Quantum Max Cut on a 3-regular graph with 12 vertices and 18 edges

On 12 qubits, hᵢⱼ = (1 − SWAPᵢⱼ)/2 projects on a singlet. Bound the top eigenvalue λ of Σ hᵢⱼ over the 18 edges 1–2, 1–7, 1–12, 2–3, 2–9, 3–4, 3–5, 4–5, 4–6, 5–6, 6–7, 7–8, 8–9, 8–11, 9–10, 10–11, 10–12, 11–12.

Bounds are rounded outwards (lower ones down, upper ones up). Percentages come from the printed bounds, and the share of λ that the matching achieves is rounded down.

Any state's score bounds λ from below. A maximum cut, {1,3,6,9,11} | {2,4,5,7,8,10,12}, misses 4–5, 7–8, 10–12, and scores 15/2 as a product state. Singlets on the matching 1–2, 3–5, 4–6, 7–8, 9–10, 11–12 leave 1/4 on the other edges, and score 6 + 12/4 = 9.

From above, a star of d edges has Σh ≤ (d+1)/2, so the positive parts of 2⟨h⟩ − 1 form a fractional matching. Its dual, yᵢ + yⱼ ≥ 1 with y = 1/2 on every vertex, gives λ ≤ (18 + 6)/2 = 12.

Squares of Hermitian operators are nonnegative, and expand by h² = h and {hᵢⱼ, hᵢₖ} = (hᵢⱼ + hᵢₖ − hⱼₖ)/2. Images are under the 4 symmetries generated by (4 5) and (2 7)(3 6)(8 9)(10 11).
  (5 − 2(h₁,₂ + h₁,₇) − 3h₁,₁₂)² = 25 − 11(h₁,₂ + h₁,₇) − 15h₁,₁₂ − 2h₂,₇ − 3(h₂,₁₂ + h₇,₁₂), weight 4
  (2 − (h₁,₂ + h₂,₃ + h₂,₉))² = 4 − 2(h₁,₂ + h₂,₃ + h₂,₉) − 0.5(h₁,₃ + h₁,₉ + h₃,₉), weight 11, 2 images
  (2 − (h₂,₃ + h₃,₄ + h₃,₅))² = 4 − 2(h₂,₃ + h₃,₄ + h₃,₅) − 0.5(h₂,₄ + h₂,₅ + h₄,₅), weight 21, 2 images
  (7 − 3h₂,₉ − 2h₈,₉ − 5h₉,₁₀)² = 49 − 22.5h₂,₉ − 16h₈,₉ − 32.5h₉,₁₀ − 3h₂,₈ − 7.5h₂,₁₀ − 5h₈,₁₀, weight 2, 2 images
  (3 − 2(h₃,₄ + h₃,₅ + h₄,₅))² = 9 − 6(h₃,₄ + h₃,₅ + h₄,₅), weight 4, 2 images
  (3 − 2(h₁₀,₁₁ + h₁₀,₁₂ + h₁₁,₁₂))² = 9 − 6(h₁₀,₁₁ + h₁₀,₁₂ + h₁₁,₁₂), weight 11
The weighted sum is ≥ 0, with constant 4×25 + 2×11×4 + 2×21×4 + 2×2×49 + 2×4×9 + 11×9 = 723. Dropping non-edges, each coefficient of −h should reach 66:
  1–2, 1–7: 4×11 + 11×2 = 66
  1–12: 4×15 = 60, short by 6
  2–3, 6–7: 11×2 + 21×2 = 64, short by 2 each
  2–9, 7–8: 11×2 + 2×22.5 = 67
  3–4, 3–5, 4–6, 5–6: 21×2 + 4×6 = 66
  4–5: 2×21×0.5 + 2×4×6 = 69
  8–9: 2×2×16 = 64, short by 2
  8–11, 9–10: 2×32.5 = 65, short by 1 each
  10–11: 11×6 = 66
  10–12, 11–12: 11×6 = 66
Since h ≤ 1, λ ≤ (723 + 14)/66 < 11.1667.

Diagonalization certifies 10.0787 ≤ λ ≤ 10.0788. Measured from the lower end, the stars are 19% off and these squares 11%. At level k of a hierarchy, a semidefinite program finds the best sum of squares of degree-k polynomials in Paulis or swaps:
  Pauli level 1 (32 moments): λ ≤ 14.2321, 41% off
  swap level 1 (592 moments, 0.2 s): λ ≤ 10.5057, 4.2% off
  Pauli level 2 (592 moments, 0.3 s): λ ≤ 10.2565, 1.8% off
  swap level 1 plus products of two edges (2091 moments, 5 s): λ ≤ 10.0831, 0.044% off

Uncertified ⟨h⟩ at swap level 1 (in brackets, the top eigenstate), for one edge of each symmetry class: 0.57 (0.47) on 1–2, 0.73 (0.83) on 1–12, 0.65 (0.45) on 2–3, 0.62 (0.74) on 2–9, 0.61 (0.72) on 3–4, 0.21 (0.00) on 4–5, 0.55 (0.50) on 8–9, 0.70 (0.56) on 8–11, 0.58 (0.65) on 10–11, 0.44 (0.39) on 10–12. The relaxation puts 7.532 on the 21 pairs within {1,2,8…12}, where a total spin ≥ 1/2 allows (7 − 1)(7 + 3)/8 = 7.5. That constraint with its symmetry images gives 10.5017, closing 1% of the gap.

Total spin 6 scores 0. For each lower total spin S, the top eigenvalue, and its bound from swap level 1 with ⟨hS²⟩ = S(S+1)⟨h⟩ imposed:
  S = 5, irrep [11,1], dimension 12 − 1 = 11: x/2 ≈ 2.651, where x² − 7x + 9 = 0; bound 2.873
  S = 4, irrep [10,2], dimension 66 − 12 = 54: 5.121; bound 5.582
  S = 3, irrep [9,3], dimension 220 − 66 = 154: 7.304; bound 7.747
  S = 2, irrep [8,4], dimension 495 − 220 = 275: 8.801; bound 9.282
  S = 1, irrep [7,5], dimension 792 − 495 = 297: 10.008; bound 10.277
  S = 0, irrep [6,6], dimension 924 − 792 = 132: 10.079; bound 10.449
Only S = 0 and 1 have bounds reaching λ.

By the printed squares alone, the matching achieves 9/11.1667 ≥ 80.5% of λ.